The order of levels in a quadratic-plus-quartic potential in three dimensions

(a) A particle in three dimensions has H = −∇² + V with V = r⁴ − 2r² (ħ²/2m = 1). Let E(n, ℓ) be the level with n radial nodes and angular momentum ℓ ≥ 0. Place E(1, 2) among the nodeless levels E(0, ℓ).
(b) As in (a), with V = 2r⁴ − 2r².

Bounds are rounded outwards (lower ones down, upper ones up). Percentages come from the rounded numbers as printed.

(a) Sector ℓ = 2. Writing ψ = r²Yf(r), with Y a spherical harmonic, makes f a radial function in 7 dimensions, with ∇²f = f″ + 6f′/r and weight r⁶. The harmonic potential V₀ = 4r² has levels eₙ = 2(4n + 7). Since
  V − V₀ + 9 = r⁴ − 6r² + 9 = (r² − 3)² ≥ 0
min–max gives E(1, 2) ≥ 22 − 9 = 13.

Take φ = r e^(−5r²/4) and the orthogonal χ = (r² − 9/5)φ. Matrix elements are taken as (g, Hh) = ∫(g′h′ + Vgh). Averaging over the normalized φ², ⟨rⁿ⁺²⟩/⟨rⁿ⟩ = (n + 9)/5, so ⟨1/r²⟩ = 5/7, ⟨r²⟩ = 9/5, ⟨r⁴⟩ = 99/25, ⟨r⁶⟩ = 1287/125 and ⟨r⁸⟩ = 3861/125. Then
  (φ, Hφ) = ⟨r⁴ + 17r²/4 − 5 + 1/r²⟩ = 99/25 + 153/20 − 5 + 5/7 = 5127/700
  (φ, Hχ) = ⟨r⁶ + 49r⁴/20 − 353r²/20 + 12 − 9/(5r²)⟩ = 1287/125 + 4851/500 − 3177/100 + 12 − 9/7 = −1851/1750
  (χ, Hχ) = ⟨r⁸ + 13r⁶/20 − 1353r⁴/50 + 5877r²/100 − 27 + 81/(25r²)⟩ = 3861/125 + 16731/2500 − 133947/1250 + 52893/500 − 27 + 81/35 = 100827/8750
  ‖χ‖² = ⟨r⁴ − 18r²/5 + 81/25⟩ = 99/25 − 162/25 + 81/25 = 18/25
The Ritz values solve (E − 5127/700)(E − 11203/700) = 380689/245000, so E(0, 2) ≤ 1633/140 − √((217/50)² + 380689/245000) < 7.15 and E(1, 2) ≤ 1633/140 + √((217/50)² + 380689/245000) < 16.18.

Sector ℓ = 3, where ψ = r³f(r) times a harmonic and the weight is r⁸. Take f = φ = r^(3/2) e^(−5r²/4), so that f′/φ = 3/(2r) − 5r/2. Averaging over the normalized φ², ⟨rⁿ⁺²⟩/⟨rⁿ⟩ = (n + 12)/5, so ⟨1/r²⟩ = 1/2, ⟨r²⟩ = 12/5 and ⟨r⁴⟩ = 168/25. Then
  kinetic = ⟨25r²/4 − 15/2 + 9/(4r²)⟩ = 15 − 15/2 + 9/8 = 69/8
  potential = ⟨r⁴ − 2r²⟩ = 168/25 − 24/5 = 48/25
and E(0, 3) ≤ 69/8 + 48/25 = 2109/200 < 10.55.

Sector ℓ = 5, where ψ = r⁵f(r) times a harmonic and the weight is r¹². Here H ≥ inf U with U = V + div W − W² and div W = W′ + 12W/r. For W = 2r,
  div W = 26 and W² = 4r²
  U = r⁴ − 6r² + 26
  U − 17 = r⁴ − 6r² + 9 = (r² − 3)² ≥ 0
so E(0, 5) ≥ 17.

So E(0, 3) < E(1, 2) < E(0, 5), with 13.00 ≤ E(1, 2) ≤ 16.18, a width of 36% of its numerical height above E(0, 2). These bounds don't place E(0, 4). Numerically (uncertified), E(1, 2) ≈ 16.019, E(0, 2) ≈ 7.105, E(0, 3) ≈ 10.500, E(0, 4) ≈ 14.243 and E(0, 5) ≈ 18.289.

(b) Sector ℓ = 2. Writing ψ = r²Yf(r), with Y a spherical harmonic, makes f a radial function in 7 dimensions, with ∇²f = f″ + 6f′/r and weight r⁶. The harmonic potential V₀ = 25r²/4 has levels eₙ = (5/2)(4n + 7). Since
  V − V₀ + 43/5 = 2r⁴ − 33r²/4 + 43/5 = 2(r² − 33/16)² + 59/640 ≥ 0
min–max gives E(1, 2) ≥ 55/2 − 43/5 = 189/10.

Take φ = √r·e^(−3r²/2) and the orthogonal χ = (r² − 4/3)φ. Averaging over the normalized φ², ⟨rⁿ⁺²⟩/⟨rⁿ⟩ = (n + 8)/6, so ⟨1/r²⟩ = 1, ⟨r²⟩ = 4/3, ⟨r⁴⟩ = 20/9, ⟨r⁶⟩ = 40/9 and ⟨r⁸⟩ = 280/27. Then
  (φ, Hφ) = ⟨2r⁴ + 7r² − 3 + 1/(4r²)⟩ = 40/9 + 28/3 − 3 + 1/4 = 397/36
  (φ, Hχ) = ⟨2r⁶ + 13r⁴/3 − 55r²/3 + 21/4 − 1/(3r²)⟩ = 80/9 + 260/27 − 220/9 + 21/4 − 1/3 = −109/108
  (χ, Hχ) = ⟨2r⁸ + 5r⁶/3 − 271r⁴/9 + 1537r²/36 − 26/3 + 4/(9r²)⟩ = 560/27 + 200/27 − 5420/81 + 1537/27 − 26/3 + 4/9 = 805/81
  ‖χ‖² = ⟨r⁴ − 8r²/3 + 16/9⟩ = 20/9 − 32/9 + 16/9 = 4/9
The Ritz values solve (E − 397/36)(E − 805/36) = 11881/5184, so E(0, 2) ≤ 601/36 − √((17/3)² + 11881/5184) < 10.83 and E(1, 2) ≤ 601/36 + √((17/3)² + 11881/5184) < 22.56.

Sector ℓ = 3, where ψ = r³f(r) times a harmonic and the weight is r⁸. Take f = φ = r e^(−3r²/2), so that f′/φ = 1/r − 3r. Averaging over the normalized φ², ⟨rⁿ⁺²⟩/⟨rⁿ⟩ = (n + 11)/6, so ⟨1/r²⟩ = 2/3, ⟨r²⟩ = 11/6 and ⟨r⁴⟩ = 143/36. Then
  kinetic = ⟨9r² − 6 + 1/r²⟩ = 33/2 − 6 + 2/3 = 67/6
  potential = ⟨2r⁴ − 2r²⟩ = 143/18 − 11/3 = 77/18
and E(0, 3) ≤ 67/6 + 77/18 = 139/9 < 15.45.

Sector ℓ = 5, where ψ = r⁵f(r) times a harmonic and the weight is r¹². Here H ≥ inf U with U = V + div W − W² and div W = W′ + 12W/r. For W = 3r,
  div W = 39 and W² = 9r²
  U = 2r⁴ − 11r² + 39
  U − 191/8 = 2r⁴ − 11r² + 121/8 = 2(r² − 11/4)² ≥ 0
so E(0, 5) ≥ 191/8 > 23.87.

So E(0, 3) < E(1, 2) < E(0, 5), with 18.90 ≤ E(1, 2) ≤ 22.56, a width of 32% of its numerical height above E(0, 2). These bounds don't place E(0, 4). Numerically (uncertified), E(1, 2) ≈ 22.414, E(0, 2) ≈ 10.795, E(0, 3) ≈ 15.392, E(0, 4) ≈ 20.405 and E(0, 5) ≈ 25.779.